Exactly solvable pieces for the spin-1 Heisenberg model on the frustrated bilayer anisotropic triangular lattice, J = (2/3, 1/3, 1/4, 1, 1/4)

Spins 1 sit on the infinite frustrated bilayer anisotropic triangular lattice. Its 2D cell has two sites (A1, A2), and A1(0,1) is A1 shifted by (0,1) cells. Each cell's 13 bonds form five symmetry classes:
class 1, J₁ = 2/3: A1–A1(0,1), A1–A1(1,−1), A2–A2(0,1), A2–A2(1,−1) (in a layer, making separate nets)
class 2, J₂ = 1/3: A1–A1(1,0), A2–A2(1,0) (in a layer, making chains)
class 3, J₃ = 1/4: A1–A2 (rungs, making dimers)
class 4, J₄ = 1: A1–A2(0,1), A1–A2(0,−1), A1–A2(1,−1), A1–A2(−1,1) (diagonals between the layers, making separate nets)
class 5, J₅ = 1/4: A1–A2(1,0), A1–A2(−1,0) (diagonals between the layers, making chains)
H = Σ J Sᵢ·Sⱼ counts each bond once, with ħ = 1. Bound the ground-state energy per site, e.

Decimal bounds are rounded outwards (lower ones down, upper ones up). Gaps and percentages come from the printed numbers.

Let cₖ be the mean of ⟨S·S⟩ over class k. The classes have 2, 1, 1/2, 2 and 1 bonds per site, so e = (4/3)c₁ + (1/3)c₂ + (1/8)c₃ + 2c₄ + (1/4)c₅. An operator inequality on a small piece, averaged over its symmetry copies, constrains c₁, c₂, c₃, c₄ and c₅ in any state. Minimizing e under such constraints gives a lower bound. A piece's sites are numbered as listed, and a sum of spins shares its letter with its quantum number.

Single bonds allow −2 ≤ c₁, c₂, c₃, c₄, c₅ ≤ 1, so e ≥ −97/12, with the optimum c = (−2, −2, −2, −2, −2).

Stars.
(a) On the seven-arm star {A1, A2, A1(1,0), A1(−1,0), A2(0,1), A2(0,−1), A2(1,−1), A2(−1,1)}, K = S₂+…+S₈ and T = S₁+K give S₁·K = (1/2)T(T+1) − (1/2)K(K+1) − 1, with minimum −8 at (K, T) = (7, 6) (next −7 at (6, 5), then −6 at (5, 4)). Its bonds 1–3, 1–4 (class 2), 1–2 (class 3) and 1–5, 1–6, 1–7, 1–8 (class 4) give 2c₂ + c₃ + 4c₄ ≥ −8, which the last optimum's −14 violates.
(b) On the eight-arm star {A1, A1(0,1), A1(0,−1), A2(0,1), A2(0,−1), A1(1,−1), A1(−1,1), A2(1,−1), A2(−1,1)}, K = S₂+…+S₉ and T = S₁+K give S₁·K = (1/2)T(T+1) − (1/2)K(K+1) − 1, with minimum −9 at (K, T) = (8, 7) (next −8 at (7, 6), then −7 at (6, 5)). Its bonds 1–2, 1–3, 1–6, 1–7 (class 1) and 1–4, 1–5, 1–8, 1–9 (class 4) give 4c₁ + 4c₄ ≥ −9, which the last optimum's −16 violates.
(c) The eight-arm star {A1, A1(1,0), A1(−1,0), A2(1,0), A2(−1,0), A2(0,1), A2(0,−1), A2(1,−1), A2(−1,1)} has the levels of (b). Its bonds 1–2, 1–3 (class 2), 1–6, 1–7, 1–8, 1–9 (class 4) and 1–4, 1–5 (class 5) give 2c₂ + 4c₄ + 2c₅ ≥ −9, which the last optimum's −16 violates.
(d) On the nine-arm star {A1, A2, A1(0,1), A1(0,−1), A2(0,1), A2(0,−1), A1(1,−1), A1(−1,1), A2(1,−1), A2(−1,1)}, K = S₂+…+S₁₀ and T = S₁+K give S₁·K = (1/2)T(T+1) − (1/2)K(K+1) − 1, with minimum −10 at (K, T) = (9, 8) (next −9 at (8, 7), then −8 at (7, 6)). Its bonds 1–3, 1–4, 1–7, 1–8 (class 1), 1–2 (class 3) and 1–5, 1–6, 1–9, 1–10 (class 4) give 4c₁ + c₃ + 4c₄ ≥ −10, which the last optimum's −18 violates.
By (a), (b), (c) and (d), e = (1/24)(2c₂ + c₃ + 4c₄) + (1/4)(4c₁ + 4c₄) + (1/8)(2c₂ + 4c₄ + 2c₅) + (1/12)(4c₁ + c₃ + 4c₄) ≥ −1/3 − 9/4 − 9/8 − 5/6 = −109/24, now at c = (−1, −1, −1, −5/4, −1).

Simplices.
(e) On the triangle {A1, A1(1,0), A2(0,1)}, T = S₁+S₂+S₃ gives S₁·S₂ + S₁·S₃ + S₂·S₃ = (1/2)T(T+1) − 3, with minimum −3 at T = 0 (next −2 at 1, then 0 at 2). Its bonds 1–2 (class 2) and 1–3, 2–3 (class 4) give c₂ + 2c₄ ≥ −3, which the last optimum's −7/2 violates.
(f) On the 6-site simplex {A1, A2, A1(1,0), A1(0,1), A2(1,0), A2(0,1)}, T = S₁+…+S₆ gives (the sum of all pairs' products among S₁, S₂, S₃, S₄, S₅, S₆) = (1/2)T(T+1) − 6, with minimum −6 at T = 0 (next −5 at 1, then −3 at 2). Its four class-1, two class-2, three class-3, four class-4 and two class-5 bonds give 4c₁ + 2c₂ + 3c₃ + 4c₄ + 2c₅ ≥ −6, which the last optimum's −16 violates.
The new optimum also rests on a piece of an earlier kind.
(g) On the four-arm star {A1, A2(0,1), A2(0,−1), A2(1,−1), A2(−1,1)}, K = S₂+S₃+S₄+S₅ and T = S₁+K give S₁·K = (1/2)T(T+1) − (1/2)K(K+1) − 1, with minimum −5 at (K, T) = (4, 3) (next −4 at (3, 2), then −3 at (2, 1)). Its four bonds of class 4 give 4c₄ ≥ −5, which the last optimum's −5 just meets.
By c₃ ≤ 1, (g), (b), (e) and (f), e = (1/4)(−c₃) + (1/8)(4c₄) + (5/24)(4c₁ + 4c₄) + (1/12)(c₂ + 2c₄) + (1/8)(4c₁ + 2c₂ + 3c₃ + 4c₄ + 2c₅) ≥ −1/4 − 5/8 − 15/8 − 1/4 − 3/4 = −15/4, now at c = (−1, −1/2, 1, −5/4, 1/2).

Complete multipartite pieces gain nothing, as c = (−1, −1/2, 1, −5/4, 1/2) still satisfies all 78 inequalities kept for these pieces, which aren't listed here.

Pieces with weighted inner bonds.
(h) On the tetrahedron {A1, A1(1,0), A2, A2(1,0)}, K = S₁+S₂, L = S₃+S₄ and T = K+L give −3K·L + 2S₃·S₄ + 2S₁·S₂ = −(3/2)T(T+1) + (5/2)L(L+1) + (5/2)K(K+1) − 8, with minimum −8 at (K, L, T) = (0, 0, 0) and (2, 2, 4) (next −7 at (1, 1, 2)). Its bonds 1–2, 3–4 (class 2), 1–3, 2–4 (class 3) and 1–4, 2–3 (class 5), counted with their weights, give 4c₂ − 6c₃ − 6c₅ ≥ −8, which the last optimum's −11 violates.
(i) On the bow tie {A1, A2(0,1), A2(−1,1), A2(0,−1), A2(1,−1)}, K = S₂+S₃, L = S₄+S₅, M = K+L and T = S₁+M give 2S₁·M + S₄·S₅ + S₂·S₃ = T(T+1) − M(M+1) + (1/2)L(L+1) + (1/2)K(K+1) − 6, with minimum −8 at (K, L, M, T) = (1, 1, 2, 1), (1, 2, 3, 2) and (2, 2, 4, 3) (next −7 at (0, 1, 1, 0) and (0, 2, 2, 1)), up to swapping like groups of sites. Its bonds 2–3, 4–5 (class 2) and 1–2, 1–3, 1–4, 1–5 (class 4), counted with their weights, give 2c₂ + 8c₄ ≥ −8, which the last optimum's −11 violates.
(j) On the four-triangle windmill {A1, A1(0,1), A2(0,1), A1(0,−1), A2(0,−1), A1(1,−1), A2(1,−1), A1(−1,1), A2(−1,1)}, K = S₂+S₃, L = S₄+S₅, M = S₆+S₇, N = S₈+S₉, P = K+L+M+N and T = S₁+P give 2S₁·P + S₈·S₉ + S₆·S₇ + S₄·S₅ + S₂·S₃ = T(T+1) − P(P+1) + (1/2)N(N+1) + (1/2)M(M+1) + (1/2)L(L+1) + (1/2)K(K+1) − 10, with minimum −14 at (K, L, M, N, P, T) = (1, 1, 1, 1, 4, 3), (1, 1, 1, 2, 5, 4), (1, 1, 2, 2, 6, 5), (1, 2, 2, 2, 7, 6) and (2, 2, 2, 2, 8, 7) (next −13), up to swapping like groups of sites. Its four class-1, four class-3 and four class-4 bonds, counted with their weights, give 8c₁ + 4c₃ + 8c₄ ≥ −14, which the last optimum's −14 just meets.
(k) The four-triangle windmill {A1, A1(0,1), A2(−1,1), A1(0,−1), A2(1,−1), A2(0,1), A1(−1,1), A2(0,−1), A1(1,−1)} has the levels of (j). Its four class-1, four class-4 and four class-5 bonds, counted with their weights, give 8c₁ + 8c₄ + 4c₅ ≥ −14, which the last optimum's −16 violates.
(l) The four-triangle windmill {A1, A1(0,1), A1(−1,1), A1(0,−1), A1(1,−1), A2(0,1), A2(−1,1), A2(0,−1), A2(1,−1)} has the levels of (j). Its four class-1, four class-2 and four class-4 bonds, counted with their weights, give 8c₁ + 4c₂ + 8c₄ ≥ −14, which the last optimum's −20 violates.
By (h), (i), (j), (k) and (l), e = (1/64)(4c₂ − 6c₃ − 6c₅) + (1/12)(2c₂ + 8c₄) + (7/128)(8c₁ + 4c₃ + 8c₄) + (11/128)(8c₁ + 8c₄ + 4c₅) + (5/192)(8c₁ + 4c₂ + 8c₄) ≥ −1/8 − 2/3 − 49/64 − 77/64 − 35/96 = −25/8, now at c = (−1, 1, 1, −5/4, 1).

Trial states give upper bounds.
Put the whole cell up, reversing with each step along the second axis. Then 4 of 4, 0 of 2, 0 of 1, 4 of 4 and 0 of 2 bonds are antiparallel, so c = (−1, 1, 1, −1, 1) and e ≤ −21/8 = −2.625.
On each antiparallel bond, with i up and j down, now apply exp(−2iθ SˣᵢSʸⱼ), and write s = sin θ, u = cos θ. These gates commute, and a partner of spin S shortens a site's mean spin by u^(2S). Summing 2S over a site's partners gives m = 16. With g = uᵐ⁻¹, a gated bond's ⟨S·S⟩ is multiplied by gᵢgⱼ + s(gᵢ + gⱼ), and any other's by u^(2S) for each partner that its ends don't share:
  c₁ = −u³⁰ − 2su¹⁵
  c₂ = u¹⁶
  c₃ = 1
  c₄ = −u³⁰ − 2su¹⁵
  c₅ = u¹⁶
At s = 0.07, c ≈ (−1.0639, 0.9615, 1, −1.0639, 0.9615) and e ≤ −2.8604.

Each row keeps the pieces above it, except in the last column. Gaps run from the exact fractions above to the −2.8604 of the gated state, relative to its magnitude.
pieces added | inequalities kept for these pieces (the strongest for each left side) | e ≥ | gap | e ≥ from these and single bonds
single bonds | 10 | −8.0834 | 183% | −8.0834
stars | 58 | −4.5417 | 59% | −4.5417
simplices | 12 | −3.7500 | 31% | −4.6250
complete multipartite pieces | 78 | −3.7500 | 31% | −4.5417
pieces with weighted inner bonds | 7726 | −3.1250 | 9.3% | −3.1250
The last column also rests on:
  2c₁ + c₃ + 2c₄ + c₅ ≥ −4, from equal weights on the tetrahedron {A1, A2, A2(0,1), A1(−1,1)}
  4c₄ ≥ −6, from equal weights on the square {A1, A1(1,0), A2(0,1), A2(1,−1)} (opposite corners first)
  2c₂ + 2c₄ ≥ −6, from equal weights on the square {A1, A2(0,1), A1(1,0), A2(−1,1)} (opposite corners first)
  4c₁ + 3c₃ + 4c₄ + 2c₅ ≥ −8, from equal weights on the complete multipartite graph of 1 + 1 + 2 + 2 sites {A1(0,1), A2(0,1), A1, A1(1,0), A2, A2(1,0)}
  8c₁ + 8c₄ ≥ −18, from equal weights on the complete bipartite graph of 2 + 8 sites {A1, A2, A1(0,1), A1(0,−1), A2(0,1), A2(0,−1), A1(1,−1), A1(−1,1), A2(1,−1), A2(−1,1)}
  8c₁ + 4c₂ + 8c₄ + 4c₅ ≥ −26, from equal weights on the complete bipartite graph of 2 + 12 sites {A1, A2, A1(1,0), A1(−1,0), A1(0,1), A1(0,−1), A2(1,0), A2(−1,0), A2(0,1), A2(0,−1), A1(1,−1), A1(−1,1), A2(1,−1), A2(−1,1)}
  for simplices, e = (13/24)(−c₃) + (5/12)(−c₅) + (1/3)(c₂ + 2c₄) + (2/3)(2c₁ + c₃ + 2c₄ + c₅) ≥ −13/24 − 5/12 − 1 − 8/3 = −37/8
  for complete multipartite pieces, e = (1/8)(4c₄) + (1/12)(2c₂ + 2c₄) + (1/24)(4c₁ + 3c₃ + 4c₄ + 2c₅) + (5/48)(8c₁ + 8c₄) + (1/24)(8c₁ + 4c₂ + 8c₄ + 4c₅) ≥ −3/4 − 1/2 − 1/3 − 15/8 − 13/12 = −109/24
Of the inequalities kept in all rows together, 7856 aren't printed above, as no bound in the table needs them.

So −3.1250 ≤ e ≤ −2.8604. The gated state leaves slack 0.0770 in (h), 1.4118 in (i), 0.9776 in (j), 0.8236 in (k) and 0.8236 in (l). Multiplied by 1/64, 1/12, 7/128, 11/128 and 5/192, that is 0.5%, 44.5%, 20.2%, 26.7% and 8.1% of the gap of 0.2646. With e ≤ −2.8604, single bonds and the lettered inequalities force −1.397 ≤ c₁ ≤ −0.534; c₂ ≥ −0.294; c₃ ≥ −0.104; −1.250 ≤ c₄ ≤ −0.803; c₅ ≥ −0.294.

Varying J₃ alone also uses:
  4c₁ + 2c₂ + 4c₃ + 16c₄ ≥ −19, from weights 4 (1–2, 1–3, 1–4, 1–5, 1–6) and 1 (2–3, 2–4, 2–5, 2–6, 3–4, 5–6) on the 6-site piece {A1, A2, A2(0,1), A2(−1,1), A2(0,−1), A2(1,−1)}
  4c₁ + 2c₂ + 5c₃ + 20c₄ ≥ −24, from weights 5 (1–2, 1–3, 1–4, 1–5, 1–6) and 1 (2–3, 2–4, 2–5, 2–6, 3–4, 5–6) on the 6-site piece {A1, A2, A2(0,1), A2(−1,1), A2(0,−1), A2(1,−1)}
  16c₁ + 2c₂ + 12c₃ + 16c₄ + 2c₅ ≥ −24, from weights 10 (1–2), 4 (1–3, 1–4, 1–5, 1–6, 2–3, 2–4, 2–5, 2–6) and 1 (3–4, 3–5, 3–6, 4–5, 4–6, 5–6) on the 6-site simplex {A1, A2, A1(0,1), A2(0,1), A1(−1,1), A2(−1,1)}
  32c₁ + 10c₂ + 20c₃ + 32c₄ + 10c₅ ≥ −40, from weights 5 (1–2, 3–4, 5–6, 5–7, 5–8, 6–7, 6–8, 7–8) and 4 (1–5, 1–6, 1–7, 1–8, 2–5, 2–6, 2–7, 2–8, 3–5, 3–6, 3–7, 3–8, 4–5, 4–6, 4–7, 4–8) on the 8-site piece {A1(0,1), A2(0,1), A1(1,−1), A2(1,−1), A1, A2, A1(1,0), A2(1,0)}
  16c₁ + 4c₂ + 4c₃ + 16c₄ + 4c₅ ≥ −24, from weights 4 (1–2, 1–3, 1–4, 1–5, 1–6, 1–7, 1–8, 1–9) and 1 (2–3, 2–4, 2–5, 3–4, 3–5, 4–5, 6–7, 6–8, 6–9, 7–8, 7–9, 8–9) on the 9-site piece {A1, A1(0,1), A2(0,1), A1(−1,1), A2(−1,1), A1(0,−1), A2(0,−1), A1(1,−1), A2(1,−1)}
The bound is then a broken line:
J₃ | optimal c | e ≥
0 to 5/6 | (−1, 1, 1, −5/4, 1) | −13/4 + (1/2)J₃
5/6 to 19/18 | (−3/4, 1, 1/2, −5/4, 1/2) | −73/24 + (1/4)J₃
19/18 to 79/45 | (−61/84, 1, 3/7, −26/21, 3/7) | −757/252 + (3/14)J₃
79/45 to 53/27 | (−2/3, 1, 1/4, −29/24, 1/2) | −205/72 + (1/8)J₃
53/27 to 2 | (−1/4, 1, −2/7, −33/28, 1/7) | −65/28 − (1/7)J₃